Which solvable potential comes closest to the cut-off Coulomb potential?

In the continuum in three dimensions, H = −½∇² + V(r) in atomic units, with V(r) = −1/(r + 5). With n radial nodes, bound the levels (n = 0, ℓ = 0), (n = 1, ℓ = 0), (n = 1, ℓ = 1) and (n = 2, ℓ = 0) by pointwise comparison with solvable potentials. Errors, in brackets, are relative to the binding energy.

Bounds are rounded outwards (lower ones down, upper ones up). Errors and the gap come from the printed numbers.

Let U be V plus the centrifugal term. If U − W ≥ c everywhere, min–max puts each level above c plus W's level, and U − W ≤ c puts it below. Each c is proved in interval arithmetic, for rounded parameters. Only some of the forms tried are listed. On each side the last is the best, leaving aside any that barely improves on a simpler one. Errors are measured from the middle of the node count's interval.

For n = 0, ℓ = 0, U = −1/(r + 5), and a validated node count gives −0.07068 < E < −0.07067.
- The Coulomb form, W = ½[s(s − 1)/r² − b/r], has the level ½[−b²/(2n + 2s)²]. With s = 1 and b = 0.445: W = −0.2225/r and U − W ≥ −0.05583, tightest at r ≈ 4.5. Adding ½[−(0.445/2)²] ≈ −0.02475 gives E ≥ −0.0806 (14%).
- The Pöschl–Teller form, W = ½[α²s(s − 1)/sinh²(αr) − α²b(b + 1) sech²(αr)], has the level ½[−α²(b − s − 2n)²] if b > s + 2n. With α = 0.18, s = 0.91 and b = 1.82: W = −0.00132678/sinh²(0.18r) − 0.08314488 sech²(0.18r) and U − W ≥ −0.05997, tightest at r ≈ 1.9 and 7.4. Adding ½[−(0.18·0.91)²] ≈ −0.01342 gives E ≥ −0.0734 (3.9%).
- From below, the search found no gain from moving s away from 1 in the Coulomb form.
- Kratzer, with s = 2.1 and b = 1.46: W = 1.155/r² − 0.73/r and U − W ≤ 0, tightest at r ≈ 4.6 and ∞. Adding ½[−(1.46/4.2)²] ≈ −0.06042 gives E ≤ −0.0604 (15%).
- Pöschl–Teller, with α = 0.092, s = 1 and b = 4.89: W = −0.1218904872 sech²(0.092r) and U − W ≤ 0.00027, tightest at r ≈ 5.9 and ∞. Adding ½[−(0.092·3.89)²] ≈ −0.06404 gives E ≤ −0.0637 (9.9%).
- The trigonometric Rosen–Morse form, W = ½[s(s − 1)α²/sin²(αr) − bα cot(αr)], has the level ½[−b²/(2n + 2s)² + α²(n + s)²] inside a wall at π/α. With α = 0.13, s = 1.34 and b = 0.575: W = 0.00384982/sin²(0.13r) − 0.037375 cot(0.13r) and U − W ≤ −0.06009, tightest at r ≈ 2.3 and 8.6. Adding ½[0.1742² − (0.575/2.68)²] ≈ −0.00784 gives E ≤ −0.0679 (3.9%).
The gap is 7.8%. This is how far the two best curves lie from U:
r | 1.5 | 3.3 | 6 | 9.7 | 14
probability inside r | 2% | 15% | 50% | 85% | 98%
Pöschl–Teller, below | 0.00125 | 0.00238 | 0.00068 | 0.00165 | 0.00950
trigonometric Rosen–Morse, above | 0.00706 | 0.00093 | 0.00082 | 0.00022 | 0.00615

For n = 1, ℓ = 0, U = −1/(r + 5), and a validated node count gives −0.03612 < E < −0.03611.
- Coulomb, with s = 1 and b = 0.847: W = −0.4235/r and U − W ≥ −0.0244, tightest at r ≈ 9.3. Adding ½[−(0.847/4)²] ≈ −0.02242 gives E ≥ −0.0469 (30%).
- Pöschl–Teller, with α = 0.1, s = 0.8 and b = 3.85: W = −0.0008/sinh²(0.1r) − 0.0933625 sech²(0.1r) and U − W ≥ −0.03373, tightest at r ≈ 2.2 and 18. Adding ½[−(0.1·1.05)²] ≈ −0.00551 gives E ≥ −0.0393 (8.8%).
- Pöschl–Teller, with α = 0.041, s = 1 and b = 8.72: W = −0.0712394352 sech²(0.041r) and U − W ≤ 0.00002, tightest at r ≈ 16 and ∞. Adding ½[−(0.041·5.72)²] ≈ −0.02750 gives E ≤ −0.0274 (24%).
- Kratzer, with s = 2.56 and b = 1.73: W = 1.9968/r² − 0.865/r and U − W ≤ 0.00006, tightest at r ≈ 8.6 and ∞. Adding ½[−(1.73/7.12)²] ≈ −0.02952 gives E ≤ −0.0294 (19%).
- Trigonometric Rosen–Morse, with α = 0.058, s = 1.55 and b = 0.86: W = 0.001433905/sin²(0.058r) − 0.02494 cot(0.058r) and U − W ≤ −0.03083, tightest at r ≈ 2.8 and 19. Adding ½[0.1479² − (0.86/5.1)²] ≈ −0.00328 gives E ≤ −0.0341 (5.6%).

For n = 1, ℓ = 1, U = −1/(r + 5) + 1/r², and a validated node count gives −0.025659 < E < −0.025658.
- Coulomb, with s = 2 and b = 1.15: W = 1/r² − 0.575/r and U − W ≥ −0.01169, tightest at r ≈ 16. Adding ½[−(1.15/6)²] ≈ −0.01837 gives E ≥ −0.0301 (17%).
- Pöschl–Teller, with α = 0.064, s = 1.55 and b = 4.91: W = 0.00174592/sinh²(0.064r) − 0.0594290688 sech²(0.064r) and U − W ≥ −0.02311, tightest at r ≈ 5.6 and 26. Adding ½[−(0.064·1.36)²] ≈ −0.00379 gives E ≥ −0.0269 (4.8%).
- Pöschl–Teller, with α = 0.03, s = 2 and b = 10.6: W = 0.0009/sinh²(0.03r) − 0.055332 sech²(0.03r) and U − W ≤ 0.00011, tightest at r ≈ 23 and ∞. Adding ½[−(0.03·6.6)²] ≈ −0.01960 gives E ≤ −0.0194 (24%).
- Kratzer, with s = 3.2 and b = 1.83: W = 3.52/r² − 0.915/r and U − W ≤ 0, tightest at r ≈ 12 and ∞. Adding ½[−(1.83/8.4)²] ≈ −0.02373 gives E ≤ −0.0237 (7.6%).
- Trigonometric Rosen–Morse, with α = 0.028, s = 2.6 and b = 1.3: W = 0.00163072/sin²(0.028r) − 0.0182 cot(0.028r) and U − W ≤ −0.01404, tightest at r ≈ 27. Adding ½[0.1008² − (1.3/7.2)²] ≈ −0.0112198 gives E ≤ −0.02525 (1.6%).

For n = 2, ℓ = 0, U = −1/(r + 5), and a validated node count gives −0.02222 < E < −0.02221.
- Coulomb, with s = 1 and b = 1.15: W = −0.575/r and U − W ≥ −0.01169, tightest at r ≈ 16. Adding ½[−(1.15/6)²] ≈ −0.01837 gives E ≥ −0.0301 (35%).
- Pöschl–Teller, with α = 0.073, s = 0.77 and b = 5.63: W = −0.00047188295/sinh²(0.073r) − 0.09945752505 sech²(0.073r) and U − W ≥ −0.02382, tightest at r ≈ 2.2 and 28. Adding ½[−(0.073·0.86)²] ≈ −0.00197 gives E ≥ −0.0258 (16%).
- Pöschl–Teller, with α = 0.023, s = 1 and b = 12.5: W = −0.044634375 sech²(0.023r) and U − W ≤ 0.00012, tightest at r ≈ 31 and ∞. Adding ½[−(0.023·7.5)²] ≈ −0.01488 gives E ≤ −0.0147 (34%).
- Kratzer, with s = 2.79 and b = 1.83: W = 2.49705/r² − 0.915/r and U − W ≤ 0.00009, tightest at r ≈ 12 and ∞. Adding ½[−(1.83/9.58)²] ≈ −0.01824 gives E ≤ −0.0181 (19%).
- Trigonometric Rosen–Morse, with α = 0.03, s = 1.78 and b = 1.11: W = 0.00062478/sin²(0.03r) − 0.01665 cot(0.03r) and U − W ≤ −0.01627, tightest at r ≈ 34. Adding ½[0.1134² − (1.11/7.56)²] ≈ −0.00435 gives E ≤ −0.0206 (7.3%).

By these comparisons, the step from (n = 1, ℓ = 1) up to (n = 2, ℓ = 0) is between −0.0006 and 0.0063, which leaves their order open.